Temple and Schur bounds for Cu₅ as a strip of 3 edge-sharing triangles

All 5 sites are Cu²⁺ (s = 1/2). H = Σ J Sᵢ·Sⱼ over 7 bonds (model values, cm⁻¹):
J = 110 on 4–5
J = 100 on 1–2, 2–3, 3–4
J = −10 on 1–3, 2–4, 3–5
Bound E(S), the lowest energy of total spin S, and find the ground state's spin.

Bounds are rounded outwards (lower ones down, upper ones up), and the squared elements w and the terms of Schur's sum are rounded up. Errors and differences come from the printed numbers.

With S(…) summing spins, H is H₀ = −10 S₁·S₃ + 100 S(1,3)·S₂ + 110 S₄·S₅ plus V = −10 S₂·S₄ + 100 S₃·S₄ − 10 S₃·S₅. If S(1,3), S(1,2,3) and S(4,5) have spins a, b and c, H₀ has Kambe's levels ε = −55 a(a+1) + 50 b(b+1) + 55 c(c+1) − 112.5. Piece by piece,
  −10 S₂·S₄ ≥ −10×(1/2)×(1/2) = −2.5
  100 S₃·S₄ ≥ −100×(1/2)×(1/2 + 1) = −75
  −10 S₃·S₅ ≥ −10×(1/2)×(1/2) = −2.5
So V ≥ −2.5 − 75 − 2.5 = −80.

By Weyl, a sector's nth level is at least its nth ε − 80; ρ is this bound for n = 2. Its first Kambe state has ⟨H⟩ = η ≥ E, where each bond of V adds J × projection factors × the dot product of the groups it joins. V's squared elements w to other states follow from 6j symbols, and only nonzero ones are listed. Temple gives E ≥ η − Σw/(ρ − η) if η < ρ. The Schur complement gives E ≥ L if L < ρ and Σ w/(ε − 80 − L) ≤ η − L.

S = 1/2, 5 multiplets: (a, b, c) = (1, 1/2, 0) at ε = −185, (0, 1/2, 0) at −75, (1, 1/2, 1) at −75, (0, 1/2, 1) at 35, …
  η = −185 + 0 + 0 + 0 = −185, and ρ = −155.
  To (1, 1/2, 1) at −75: w = (−10 − 2×100 − 2×10)²×1/48 < 1102.1
  To (0, 1/2, 1) at 35: w = (100 + 10)²×1/16 = 756.25
  To (1, 3/2, 1) at 75: w = (−2×10 − 100 − 10)²×1/24 < 704.17
  Temple: E ≥ −185 − 2562.52/30 ≥ −270.5, worse than Weyl's −265.
  Schur: L = −212.2 works, as 1102.1/57.2 + 756.25/167.2 + 704.17/207.2 ≤ 19.268 + 4.524 + 3.399 = 27.191 ≤ 27.2.

S = 3/2, 4 multiplets: (a, b, c) = (1, 1/2, 1) at ε = −75, (1, 3/2, 0) at −35, (0, 1/2, 1) at 35, (1, 3/2, 1) at 75.
  η = −75 − 10×(−1/3)×(1/2)×(1/2) + 100×(2/3)×(1/2)×(1/2) − 10×(2/3)×(1/2)×(1/2) = −355/6, between −59.17 and −59.16, and ρ = −115.
  To (1, 3/2, 0) at −35: w = (−2×10 − 100 − 10)²×1/48 < 352.1
  To (0, 1/2, 1) at 35: w = (100 − 10)²×1/48 = 168.75
  To (1, 3/2, 1) at 75: w = (−2×10 − 100 + 10)²×5/144 < 420.2
  Temple fails, as η ≥ ρ.
  Schur: L = −121.3 works, as 352.1/6.3 + 168.75/76.3 + 420.2/116.3 ≤ 55.89 + 2.22 + 3.62 = 61.73 ≤ 62.13.

Diagonalization certifies −204.53 ≤ E(1/2) ≤ −204.52. Errors from that upper end, relative to η − E ≈ −185 + 204.52 = 19.52, with Schur and Ritz keeping the lowest Kambe states exactly:
  Weyl: ≥ −265 (310%)
  Temple: ≥ −270.5 (338%)
  1 state: ≥ −212.2 (39%), ≤ −185 (100%)
  3 states: ≥ −207.0 (13%), ≤ −197.9 (34%)
  4 states: ≥ −204.95 (2.2%), ≤ −202.9 (8.3%)
Second-order perturbation theory, −185 − 1102.1/110 − 756.25/220 − 704.17/260 ≈ −201.2, is too high by 17% of η − E.

For other spins Weyl gives E(5/2) ≥ −5 from (1, 3/2, 1). So S = 1/2 is lowest, by between −121.3 + 204.52 = 83.22 and −59.16 + 204.53 = 145.37 cm⁻¹.